Whole electrons as constraints: CP⁻ as its bond stretches, (10e, 8o)

The bond length is set to r = 1.6, 3.2, 4 and 5.1 Å. At each point H is the Coulomb Hamiltonian of 10 electrons in the 8 active orbitals of a ¹A₁ CASSCF/cc-pVDZ solution, with 6 inner orbitals (4 a₁, 1 b₁, 1 b₂) kept full. This finite model is defined by its integrals in double precision, and its lower bounds say nothing about the continuum.

The active orbitals are rotated to diagonalize their Löwdin population on one side of the bond, A (C), assigned to A if that exceeds ½, and made natural within each side. At 5.1 Å, A has orbitals 1, 2, 3 and 4 of these (C2v labels):
1 (a₁): C 2sσ
2 (b₁): C 2pπ
3 (b₂): C 2pπ
4 (a₁): C 2pσ
5 (a₁): P 3sσ
6 (a₁): P 3pσ
7 (b₁): P 3pπ
8 (b₂): P 3pπ

E(r) is H's lowest singlet eigenvalue, in millihartree (mEh) from −378.622 hartree, and the stretching energy is E(5.1 Å) − E(1.6 Å). Do the density-matrix lower bounds share out fractions of an electron, and what does it buy to forbid that?

Energy bounds are rounded outwards (lower ones down, upper ones up). The gaps and percentages that follow come from the printed numbers.

⟨H⟩ is linear in the one- and two-electron density matrices (the moments), so its minimum under conditions that every state obeys is a lower bound, here certified in interval arithmetic. The minimizing moments are called the optimum. With annihilators a, occupations n = a†a and their total N, ⟨B†B⟩ ≥ 0 for any linear combination B of monomials aa (D), a†a† (Q) or a†a (G). For aaa (T1) or a†aa (T2), the three-electron terms cancel in ⟨B†B + BB†⟩ ≥ 0. The moments are spin-invariant, and obey the sum rules ⟨X(N − 10)⟩ = ⟨XS_z⟩ = 0 for X = 1 or a†a.

A count K, meaning a sum of occupations with integer coefficients, has integer eigenvalues, so ⟨(K − j)(K − j − 1)⟩ ≥ 0 for every whole j. This cut is linear in the moments. It says that if ⟨K⟩ has the fractional part f, then K's variance is at least f(1 − f), where G only asks for 0.

Full CI gives a numerically exact trial state Ψ, and a stretching energy of 232.821 mEh. Each lower bound below is followed by its gap to the trial energy, as a share of that. N_A counts the active electrons on A, and is listed by its mean and variance (rounded and uncertified). A ! marks a variance that no state could have.
r | E ≤ | N_A in Ψ | E ≥ by DQG | its N_A | E ≥ by DQG+T1+T2 | its N_A
1.6 Å | 0.207 | 4.763, 0.758 | −10.01 (4.4%) | 4.764, 0.708 | −0.655 (0.37%) | 4.764, 0.749
3.2 Å | 204.29 | 4.708, 0.226 | 179.6 (11%) | 4.606, 0.114 ! | 191.28 (5.6%) | 4.625, 0.119 !
4 Å | 225.868 | 4.912, 0.082 | 199.3 (11%) | 4.665, 0.033 ! | 204.3 (9.3%) | 4.678, 0.025 !
5.1 Å | 233.028 | 4.995, 0.005 | 201.3 (14%) | 4.667, 0.002 ! | 203.0 (13%) | 4.675, 0.001 !
So at 5.1 Å, DQG and DQG+T1+T2 share the charge between the sides as no state or mixture of states could.

At 5.1 Å, Ψ has the leading weights |21112111⟩ 0.995, |21102211⟩ 0.0048 (digits are occupations), and the mean occupations 2.00, 1.00, 1.00, 1.00, 2.00, 1.00, 1.00, 1.00. The DQG optimum has 1.98, 0.96, 0.96, 0.77, 2.00, 1.02, 1.16, 1.16. A search over coefficients 0 and ±1 now adds, at first one at a time, cuts that are violated by over 0.001 (n with no arrow counts both spins). Each line describes the optimum under the cuts above it, only the first few are shown, and a sum marked ≈ was taken before rounding. From DQG, each line's cut is the best of up to six tried, except an opening one for N_A.

From DQG, where E ≥ 201.3:
K = N_A = n₁ + n₂ + n₃ + n₄ has the mean 1.983 + 0.959 + 0.959 + 0.766 ≈ 4.667 and, from its terms' variances and covariances, the variance 0.033 + 0.049 + 0.049 + 0.187 + 2(−0.009 − 0.009 − 0.013 + 0.045 − 0.086 − 0.086) ≈ 0.002, below 0.667×0.333 = 0.222 (in Ψ, 4.995 and 0.005). Imposing ⟨(K − 4)(K − 5)⟩ ≥ 0 gives E ≥ 232.838, with 99.4% of the gap closed.

From DQG+T1+T2, where E ≥ 203.0:
K = N_A = n₁ + n₂ + n₃ + n₄ has the mean 4.675 and the variance 0.001, below 0.675×0.325 = 0.219 (in Ψ, 4.995 and 0.005). Imposing ⟨(K − 4)(K − 5)⟩ ≥ 0 gives E ≥ 232.979, with 99.8% of the gap closed.

At 3.2 Å, the orbitals are 1 [C 2sσ, a₁], 2 [C 2pπ, b₁], 3 [C 2pπ, b₂], 4 [C 2pσ, a₁], 5 [P 3sσ, a₁], 6 [P 3pσ, a₁], 7 [P 3pπ, b₁] and 8 [P 3pπ, b₂], with the first 4 on A. Ψ has the leading weights |21112111⟩ 0.683, |21102211⟩ 0.253, |20112121⟩ 0.018, |21012112⟩ 0.018, and the mean occupations 1.99, 0.98, 0.98, 0.76, 2.00, 1.25, 1.02, 1.02. The DQG optimum has 1.97, 0.94, 0.94, 0.74, 2.00, 1.27, 1.07, 1.07.

From DQG, where E ≥ 179.6:
K = N_A = n₁ + n₂ + n₃ + n₄ has the mean 1.975 + 0.944 + 0.944 + 0.744 ≈ 4.606 and, from its terms' variances and covariances, the variance 0.047 + 0.065 + 0.065 + 0.256 + 2(−0.012 − 0.012 − 0.022 + 0.017 − 0.066 − 0.066) ≈ 0.114, below 0.606×0.394 = 0.239 (in Ψ, 4.708 and 0.226). Imposing ⟨(K − 4)(K − 5)⟩ ≥ 0 gives E ≥ 190.90, with 46% of the gap closed.
K = n₁ + n₂ + n₄ + n₅↑ + n₆ − n₈ has the mean 4.8867 and the variance 0.0911, below 0.8867×0.1133 = 0.1005 (in Ψ, 4.9583 and 0.0528). Imposing ⟨(K − 4)(K − 5)⟩ ≥ 0 gains next to nothing.

From DQG+T1+T2, where E ≥ 191.28:
K = N_A = n₁ + n₂ + n₃ + n₄ has the mean 4.625 and the variance 0.119, below 0.625×0.375 = 0.234 (in Ψ, 4.708 and 0.226). Imposing ⟨(K − 4)(K − 5)⟩ ≥ 0 gives E ≥ 198.51, with 56% of the gap closed.
K = n₇ + n₈ has the mean 2.1037 and the variance 0.0835, below 0.1037×0.8963 = 0.0929 (in Ψ, 2.0414 and 0.0483). Imposing ⟨(K − 2)(K − 3)⟩ ≥ 0 gains next to nothing.

The lower bounds after up to 10 such cuts each, with the share of each gap that the cut for N_A alone closes, and that all of them close (– if the search found none violated by over 0.001 at the start, or there was no gap):
r | DQG and cuts | N_A alone | all cuts | DQG+T1+T2 and cuts | N_A alone | all cuts
1.6 Å | −9.99 (4.4%) | – | 0.2% | −0.655 (0.37%) | – | –
3.2 Å | 190.92 (5.7%) | 46% (E ≥ 190.90) | 46% | 198.55 (2.5%) | 56% (E ≥ 198.51) | 56%
4 Å | 222.81 (1.3%) | 88% (E ≥ 222.81) | 88% | 224.861 (0.43%) | 95% (E ≥ 224.861) | 95%
5.1 Å | 232.838 (0.082%) | 99.4% (E ≥ 232.838) | 99.4% | 232.979 (0.021%) | 99.8% (E ≥ 232.979) | 99.8%

At 5.1 Å, DQG with cuts (1.4 s, the whole search included) is tighter than DQG+T1+T2 without (6.3 s). In this orbital space the stretching energy is at least 201.3 − 0.207 = 201.093 mEh by DQG, and at least 232.979 − 0.207 = 232.772 by DQG+T1+T2 and cuts.